Positive operators on three qubits: is AB + BA ≥ 0?

X, Y, Z are Pauli matrices, and a string is a product of them. Show that A and B are nonnegative, and decide whether AB + BA ≥ 0, as it would be for numbers.
  (a) A = 5 − 3X₁X₃ − 2X₁Z₃; B = 6 + 3X₁Z₂ − 4X₂Z₃ − Z₂Z₃
  (b) A = 5 − 4X₁X₃ − X₁Z₃; B = 8 + 3X₁Z₂ − X₂Z₃ + 4Z₂Z₃
  (c) A = 5 + 4X₁X₃ − 3X₁Z₃; B = 3 − X₁Z₂ + X₂Z₃ + Z₂Z₃
  (d) A = 5 + 4X₁X₃ + 3X₁Z₃; B = 5 − X₁Z₂ + X₂Z₃ − 3Z₂Z₃

Bounds are rounded outwards (lower ones down, upper ones up).

(a) A sum Σ aP of mutually anticommuting strings squares to Σ a², so it is at least −√(Σ a²). Splitting the terms into such groups,
  −3X₁X₃ − 2X₁Z₃ ≥ −√(9 + 4) = −√13
and A ≥ 5 − √13 ≥ 1.39. Likewise
  3X₁Z₂ − 4X₂Z₃ ≥ −√(9 + 16) = −5
  −Z₂Z₃ ≥ −1
and B ≥ 0. If A and B commuted, that would settle it. But AB − BA = −24iX₁X₂Y₃ − 6iX₁Z₂Y₃.

Anticommuting pairs drop out of the symmetric product: AB + BA = 60 − 18Z₂X₃ − 36X₁X₃ − 22Z₂Z₃ + 16X₁X₂ + 34X₁Z₂ − 24X₁Z₃ − 40X₂Z₃. The question is whether M = AB + BA = 60 + 2H is nonnegative, where H = −9Z₂X₃ − 18X₁X₃ − 11Z₂Z₃ + 8X₁X₂ + 17X₁Z₂ − 12X₁Z₃ − 20X₂Z₃.

Take these blocks side by side (unnormalized, with Z = 1 on ↑):
  |↑⟩ − |↓⟩ on site 1, with ⟨X₁⟩ = −1
  6|↑↑⟩ − 2|↑↓⟩ + 3|↓↑⟩ − 2|↓↓⟩ on sites 2 and 3, with ⟨X₂⟩ = 44/53, ⟨Z₂⟩ = ⟨Z₂Z₃⟩ = 27/53, ⟨X₃⟩ = −36/53, ⟨Z₃⟩ = 37/53, ⟨X₂Z₃⟩ = 28/53, ⟨Z₂X₃⟩ = −12/53
A term's mean is the product of its parts' means in the blocks. This gives ⟨H⟩ = −9·(−12/53) − 18·(−1)·(−36/53) − 11·(27/53) + 8·(−1)·(44/53) + 17·(−1)·(27/53) − 12·(−1)·(37/53) − 20·(28/53) = −1764/53 ≤ −33.2830. Then ⟨M⟩ = 60 + 2·(−1764/53) = −348/53 ≤ −6.5660, so the inequality is false. M's least eigenvalue (uncertified) is about −6.631.

(b) Grouping the terms,
  −4X₁X₃ − X₁Z₃ ≥ −√(16 + 1) = −√17
and A ≥ 5 − √17 ≥ 0.87. Likewise
  −X₂Z₃ + 4Z₂Z₃ ≥ −√(1 + 16) = −√17
  3X₁Z₂ ≥ −3
and B ≥ 5 − √17 ≥ 0.87. But AB − BA = −8iX₁X₂Y₃ + 32iX₁Z₂Y₃.

Now AB + BA = 80 − 24Z₂X₃ − 64X₁X₃ + 34Z₂Z₃ + 2X₁X₂ + 22X₁Z₂ − 16X₁Z₃ − 10X₂Z₃. The question is whether M = AB + BA = 80 + 2H is nonnegative, where H = −12Z₂X₃ − 32X₁X₃ + 17Z₂Z₃ + X₁X₂ + 11X₁Z₂ − 8X₁Z₃ − 5X₂Z₃.

Take the state:
  3|↑↓↑⟩ + |↑↓↓⟩ + 3|↓↓↑⟩ + |↓↓↓⟩ on sites 1, 2 and 3, with ⟨X₁X₂⟩ = ⟨X₂Z₃⟩ = 0, ⟨X₁Z₂⟩ = −1, ⟨X₁X₃⟩ = 3/5, ⟨X₁Z₃⟩ = 4/5, ⟨Z₂X₃⟩ = −3/5, ⟨Z₂Z₃⟩ = −4/5
This gives ⟨H⟩ = −12·(−3/5) − 32·(3/5) + 17·(−4/5) + 11·(−1) − 8·(4/5) = −43. Then ⟨M⟩ = 80 + 2·(−43) = −6, so the inequality is false. M's least eigenvalue is about −6.542.

(c) Grouping the terms,
  4X₁X₃ − 3X₁Z₃ ≥ −√(16 + 9) = −5
and A ≥ 0. Likewise
  X₂Z₃ + Z₂Z₃ ≥ −√(1 + 1) = −√2
  −X₁Z₂ ≥ −1
and B ≥ 2 − √2 ≥ 0.58. But AB − BA = −8iX₁X₂Y₃ − 8iX₁Z₂Y₃.

Now AB + BA = 30 − 8Z₂X₃ + 24X₁X₃ + 16Z₂Z₃ − 6X₁X₂ − 16X₁Z₂ − 18X₁Z₃ + 10X₂Z₃. The question is whether M = AB + BA = 30 + 2H is nonnegative, where H = −4Z₂X₃ + 12X₁X₃ + 8Z₂Z₃ − 3X₁X₂ − 8X₁Z₂ − 9X₁Z₃ + 5X₂Z₃.

Take the state:
  3|↑↑↑⟩ − 6|↑↑↓⟩ + 5|↑↓↑⟩ + 5|↓↑↑⟩ − 3|↓↑↓⟩ + |↓↓↑⟩ − 4|↓↓↓⟩ on sites 1, 2 and 3, with ⟨X₁X₂⟩ = 104/121, ⟨X₁Z₂⟩ = 56/121, ⟨X₁X₃⟩ = −118/121, ⟨X₁Z₃⟩ = 4/121, ⟨X₂Z₃⟩ = 16/121, ⟨Z₂X₃⟩ = −58/121, ⟨Z₂Z₃⟩ = −21/121
This gives ⟨H⟩ = −4·(−58/121) + 12·(−118/121) + 8·(−21/121) − 3·(104/121) − 8·(56/121) − 9·(4/121) + 5·(16/121) = −188/11 ≤ −17.0909. Then ⟨M⟩ = 30 + 2·(−188/11) = −46/11 ≤ −4.1818, so the inequality is false. M's least eigenvalue is about −4.255.

(d) Grouping the terms,
  4X₁X₃ + 3X₁Z₃ ≥ −√(16 + 9) = −5
and A ≥ 0. Likewise
  X₂Z₃ − 3Z₂Z₃ ≥ −√(1 + 9) = −√10
  −X₁Z₂ ≥ −1
and B ≥ 4 − √10 ≥ 0.83. But AB − BA = −8iX₁X₂Y₃ + 24iX₁Z₂Y₃.

Now AB + BA = 50 − 8Z₂X₃ + 40X₁X₃ − 36Z₂Z₃ + 6X₁X₂ − 28X₁Z₂ + 30X₁Z₃ + 10X₂Z₃. The question is whether M = AB + BA = 50 + 2H is nonnegative, where H = −4Z₂X₃ + 20X₁X₃ − 18Z₂Z₃ + 3X₁X₂ − 14X₁Z₂ + 15X₁Z₃ + 5X₂Z₃.

Take these blocks side by side:
  |↑⟩ − |↓⟩ on site 1, with ⟨X₁⟩ = −1
  |↑⟩ + 6|↓⟩ on site 2, with ⟨X₂⟩ = 12/37, ⟨Z₂⟩ = −35/37
  4|↑⟩ + 5|↓⟩ on site 3, with ⟨X₃⟩ = 40/41, ⟨Z₃⟩ = −9/41
This gives ⟨H⟩ = −4·(−35/37)·(40/41) + 20·(−1)·(40/41) − 18·(−35/37)·(−9/41) + 3·(−1)·(12/37) − 14·(−1)·(−35/37) + 15·(−1)·(−9/41) + 5·(12/37)·(−9/41) = −1141/37 ≤ −30.8378. Then ⟨M⟩ = 50 + 2·(−1141/37) = −432/37 ≤ −11.6756, so the inequality is false. M's least eigenvalue is about −11.748.